Ground-state bootstrap of a Kerr oscillator with four-photon driving

A bosonic mode a has, with no cut-off on the number of quanta,
  H = a†²a² − a†a − 0.1(a†⁴ + a⁴) − 0.1(a†³a + a†a³).
Bound its lowest eigenvalue E₀ on both sides.

Bounds, including derived ones, are rounded outwards (lower ones down, upper ones up). Widths, growth factors and percentages come from the printed numbers, and keep two significant digits.

Means are taken in a ground state, averaged over a → −a and complex conjugation, so they are real. The equation of motion is
  [a, H] = −0.4a†³ − 0.3a†²a + 2a†a² − 0.1a³ − a
For y(m, n) = ⟨a†ᵐaⁿ⟩, stationarity is the recursion
  0.4n y(m + 3, n − 1) − 0.1(m − 3n) y(m + 2, n) + 2(m − n) y(m + 1, n + 1) − 0.1(3m − n) y(m, n + 2) − 0.4m y(m − 1, n + 3) + 0.6n(n − 1) y(m + 2, n − 2) + 0.3n(n − 1) y(m + 1, n − 1) + (m − n)(m + n − 2) y(m, n) − 0.3m(m − 1) y(m − 1, n + 1) − 0.6m(m − 1) y(m − 2, n + 2) + 0.4n(n − 2)(n − 1) y(m + 1, n − 3) + 0.1n(n − 2)(n − 1) y(m, n − 2) − 0.1m(m − 2)(m − 1) y(m − 2, n) − 0.4m(m − 2)(m − 1) y(m − 3, n + 1) + 0.1n(n − 3)(n − 2)(n − 1) y(m, n − 4) − 0.1m(m − 3)(m − 2)(m − 1) y(m − 4, n) = 0
Some of its first cases, as ⟨[O, H]⟩ = 0, are
  O = a²: −0.2⟨a⁴⟩ + 3.2⟨a†a³⟩ − 0.6⟨a†²a²⟩ − 1.2⟨a²⟩ − 0.6⟨a†a⟩ = 0
  O = a†a³: 0.4⟨a⁶⟩ + 2.8⟨a†²a⁴⟩ − 0.8⟨a†³a³⟩ + 0.4⟨a†a³⟩ − 1.8⟨a†²a²⟩ − 2.4⟨a²⟩ − 0.6⟨a†a⟩ = 0
  O = a⁴: −0.4⟨a⁶⟩ + 8⟨a†a⁵⟩ − 1.2⟨a†²a⁴⟩ − 1.6⟨a†³a³⟩ + 8⟨a⁴⟩ − 3.6⟨a†a³⟩ − 7.2⟨a†²a²⟩ − 2.4⟨a²⟩ − 9.6⟨a†a⟩ − 2.4 = 0
  O = a†a⁵: 0.4⟨a⁸⟩ − 0.2⟨a†a⁷⟩ + 8⟨a†²a⁶⟩ − 1.4⟨a†³a⁵⟩ − 2⟨a†⁴a⁴⟩ + 16⟨a†a⁵⟩ − 6⟨a†²a⁴⟩ − 12⟨a†³a³⟩ − 6⟨a†a³⟩ − 24⟨a†²a²⟩ − 12⟨a†a⟩ = 0
No operator lowers the ground energy, so ⟨O†[H, O]⟩ ≥ 0:
  O = a: 0.4⟨a⁴⟩ + 0.4⟨a†a³⟩ − 2⟨a†²a²⟩ + ⟨a†a⟩ ≥ 0
  O = a†: −0.4⟨a⁴⟩ − 0.4⟨a†a³⟩ + 2⟨a†²a²⟩ − 0.6⟨a²⟩ + 3⟨a†a⟩ − 1 ≥ 0
  O = a†a: 1.6⟨a⁴⟩ + 0.4⟨a†a³⟩ ≥ 0
  O = a²: 0.8⟨a†a⁵⟩ + 0.8⟨a†²a⁴⟩ − 4⟨a†³a³⟩ + 1.2⟨a⁴⟩ + 0.6⟨a†a³⟩ ≥ 0
  O = a†²: −0.8⟨a†a⁵⟩ − 0.8⟨a†²a⁴⟩ + 4⟨a†³a³⟩ − 2.8⟨a⁴⟩ − 4.6⟨a†a³⟩ + 24⟨a†²a²⟩ − 4.8⟨a²⟩ + 24⟨a†a⟩ ≥ 0

A product of two consecutive integers is nonnegative, so it may be subtracted:
  H − 0.298(a†a − 1)(a†a − 2) − 0.0015(a†a − 2)(a†a − 3) = −0.1(a†⁴ + a⁴) − 0.1(a†³a + a†a³) + 0.7005a†²a² − 0.398a†a − 0.605
This equals −1.32 + v†Gv, where the positive pivots of G's Gaussian elimination show that it is a sum of squares:
  v = (a², a†a, a†², 1), G = [0.3642, −0.0732, −0.1, −0.022; −0.0732, 0.301, −0.0268, −0.4201; −0.1, −0.0268, 0.0353, 0.0756; −0.022, −0.4201, 0.0756, 0.6444], pivots ≈ 0.36, 0.29, 1.6×10⁻⁴, 0.014
So E₀ ≥ −1.32. With squares only, the optimum has ⟨(a†a − 1)(a†a − 2)⟩ = −0.16, which no whole number of quanta allows. Imposing (a†a − 1)(a†a − 2) ≥ 0 and (a†a − 2)(a†a − 3) ≥ 0, chosen near the mean number of quanta that diagonalization gives, closes 14% of its distance from the best upper bound found below.

By themselves, squares O†O with O above degree 2 add nothing, since their leading terms can't cancel. They count in the rows that impose both ⟨O†O⟩ ≥ 0 and ⟨O†[H, O]⟩ ≥ 0, which do not use the products. The table has the least and greatest ⟨H⟩ that the constraints allow, for all O up to a degree, from exactly checked semidefinite duals. The width between them is relative to 0.698, the best upper bound's gain over the best coherent state, whose energy is about −0.417.

constraints | free moments | lower | upper | width | seconds
squares only | 5 | −1.335 | none | — | 0.01
squares and such products | 5 | −1.304 | none | — | 0.02
both, degree 2 | 6 | −1.335 | −0.140 | 1.7 | 0.03
both, degree 3 | 8 | −1.208 | −0.296 | 1.3 | 0.04
both, degree 4 | 10 | −1.1151109 | −1.011 | 0.15 | 0.06
both, degree 5 | 12 | −1.115108931 | −1.11486 | 3.6×10⁻⁴ | 0.1
both, degree 6 | 14 | −1.115108931 | −1.115108930 | 1.4×10⁻⁹ | 0.2

A trial state with 70 oscillator states gives E₀ ≤ −1.115108930. With constraints left out at degree 5, and a looser tolerance that alone can cost up to 7×10⁻⁹, each bound's distance from the opposite end of the best interval, [−1.115108931, −1.115108930], grows by the factor in brackets:

restriction | lower | upper
O above degree 2 only annihilates | −1.224 (×1.1×10⁸) | −0.140 (×3900)
O above degree 2 has at most one creation operator | −1.198 (×8.3×10⁷) | −0.181 (×3800)
⟨O†[H, O]⟩ ≥ 0 only to degree 4, stationarity kept | −1.115108935 (×5.0) | −1.073 (×170)
⟨O†O⟩ only to degree 4 | −1.115108947 (×17) | −1.11444 (×2.7)

With ⟨H⟩ at most the trial state's energy, the constraints bound other means, beside uncertified values.

mean of | certified at degree 5 | an optimum with squares only
a†a | [1.04892, 1.04893] | 1.49
a†²a² | [0.21311, 0.21312] | 0.82
a†² + a² | [0.57078, 0.57079] | 0.62

The best coherent state, rounded to a = 0.9, gives E₀ ≤ −0.416. On the Fock states |1⟩, |3⟩, |5⟩, |7⟩,
  H = [−1, −0.1√6, −0.2√30, 0; −0.1√6, 3, −0.6√5, −0.2√210; −0.2√30, −0.6√5, 15, −0.5√42; 0, −0.2√210, −0.5√42, 35],
and the vector (1, 0.1, 0.08, 0.01) gives E₀ ≤ −1.1089. The ratio ⟨a†²a²⟩/⟨a†a⟩² is in [0.1936, 0.1938], so the number distribution is narrower than Poisson's.